Rydberg blockade on a 12-site patch of the honeycomb lattice, at detuning Δ = 0.5

12 atoms sit on a triangular grid of spacing 1 (dots are empty):
   .   1   2   .   .
 .   .   .   3   4
   .   5   6   .   7
 8   9   .  10  11
   .   .  12   .   .
A radius of 2.3 blockades 36 pairs. No such pair may be doubly excited. In units of half the Rabi frequency, H = −Σ σˣᵢ − Δk on the allowed configurations, where k counts excited atoms and Δ = 0.5. Bound the lowest energy E₀.

Bounds, including those on Hψ/ψ, ⟨k⟩ and the cliques' levels, are rounded outwards (lower ones down, upper ones up). Widths come from the printed bounds.

Keeping the blockade only inside the cliques {1,2,5}, {3,4,6,7,10,11}, {8,9}, {12} enlarges the space, which can only lower the energy. Each clique is then a superatom whose drive grows as √size, with lowest level −(0.5 + √(0.25 + 4×6))/2 > −2.713, −(0.5 + √(0.25 + 4×3))/2 = −2, −(0.5 + √(0.25 + 4×2))/2 > −1.687 and −(0.5 + √(0.25 + 4×1))/2 > −1.281, so E₀ ≥ −2.713 − 2 − 1.687 − 1.281 = −7.681.

Off-diagonal elements are ≤ 0, so E₀ ≥ min Hψ/ψ for any ψ > 0 (Barta). The N(k) configurations with k excitations leave at most F(k) atoms free to be excited. Take ψ = 0.67ᵏ. Then Hψ/ψ (last column) is lowest for an excited set that leaves the most free:
k | N | such a set | its free atoms | F | −k/0.67 − 0.5k − 0.67F ≥
0 | 1 | {} | {1…12} | 12 | −8.04
1 | 12 | {8} | {1,2,3,4,6,7,10,11,12} | 9 | −8.03
2 | 30 | {1,8} | {4,7,10,11,12} | 5 | −7.34
3 | 20 | {1,8,12} | {4,7} | 2 | −7.32
4 | 3 | {1,4,8,12} | {} | 0 | −7.98
So this ψ gives E₀ ≥ −8.04. From above, ψ = 0.65ᵏ weights the rows by N×0.4225ᵏ ≈ 1, 5.07, 5.36, 1.51, 0.0956. The unrounded weights give ⟨k⟩ ≥ 1.587, so E₀ ≤ −(0.5 + 2/0.65)⟨k⟩ ≤ −5.67.

Now let ψ be any function of k. Barta gives E₀ ≥ −7.56 if every ratio r(k) = ψ(k+1)/ψ(k) has F(k)r(k) ≤ 7.56 − 0.5k − k/r(k−1). Rounding each down:
  r(0) = 7.56/12 → 0.63
  r(1) = (7.56 − 0.5 − 1/0.63)/9 → 0.608
  r(2) = (7.56 − 1 − 2/0.608)/5 → 0.654
  r(3) = (7.56 − 1.5 − 3/0.654)/2 → 0.736
and finally 7.56 − 2 − 4/0.736 ≈ 0.13 ≥ 0. This is a tridiagonal eigenproblem with squared off-diagonals (k+1)F(k) = 12, 18, 15, 8. Rayleigh's upper bound replaces F(k) by its mean (k+1)N(k+1)/N(k), giving 12, 2²×30/12 ≈ 10.0, 3²×20/30 ≈ 6.00, 4²×3/20 ≈ 2.40.

Or each excited atom brings its own factor:
atoms | neighbours | factor | true occupation ≈
8 | 8: {5,9} | 1.03 | 0.50
1 | 1: {2,3,5,6} | 0.76 | 0.33
2 | 2: {1,3,4,5,6} | 0.76 | 0.16
7 | 7: {3,4,6,10,11} | 0.65 | 0.27
9 | 9: {5,6,8,10,12} | 0.46 | 0.06
12 | 12: {5,6,9,10,11} | 0.96 | 0.37
4 | 4: {2,3,6,7,10,11} | 0.65 | 0.13
11 | 11: {3,4,6,7,10,12} | 0.53 | 0.06
3 | 3: {1,2,4,5,6,7,10,11} | 0.3 | 0.03
5 | 5: {1,2,3,6,8,9,10,12} | 0.25 | 0.01
10 | 10: {3…7,9,11,12} | 0.32 | 0.04
6 | 6: {1…5,7,9,10,11,12} | 0.2 | 0.01
Of the 66 configurations, none is worse than the first of these three:
  {6,8} excited, none free: −1 − 1/0.2 − 1/1.03 ≥ −6.971
  {2,8,10} excited, none free: −1.5 − 1/0.76 − 1/1.03 − 1/0.32 ≥ −6.912
  {1,8,10} excited, none free: −1.5 − 1/0.76 − 1/1.03 − 1/0.32 ≥ −6.912
So E₀ ≥ −6.971, against −8.04 with one factor.

Barta's and Rayleigh's bounds, each optimized separately, with parameters counted after symmetry and widths relative to the 4.1688 that driving provably gains below −2:
  ψ(k), from the two tridiagonal eigenvalues (4 parameters): [−7.5505, −5.7755], 43%
  a factor per excited atom (12 parameters): [−6.8726, −6.1425], 18%
  × a function of k (15 parameters): [−6.4851, −6.1555], 7.9%
  × a factor per free atom (24 parameters): [−6.2168, −6.1680], 1.2%
  × pair factors at distance 2 in the blockade graph (44 parameters): [−6.1872, −6.1685], 0.45%
  eigenvector (all 66 configurations): [−6.1689, −6.1688]

Eigenvectors also give E₀ ≥ −5.7097 at Δ = 0.25 and −6.6895 at 0.75. By concavity in Δ, the ground state's ⟨k⟩ lies between 4(6.1688 − 5.7097) = 1.8364 and 4(6.6895 − 6.1688) = 2.0828.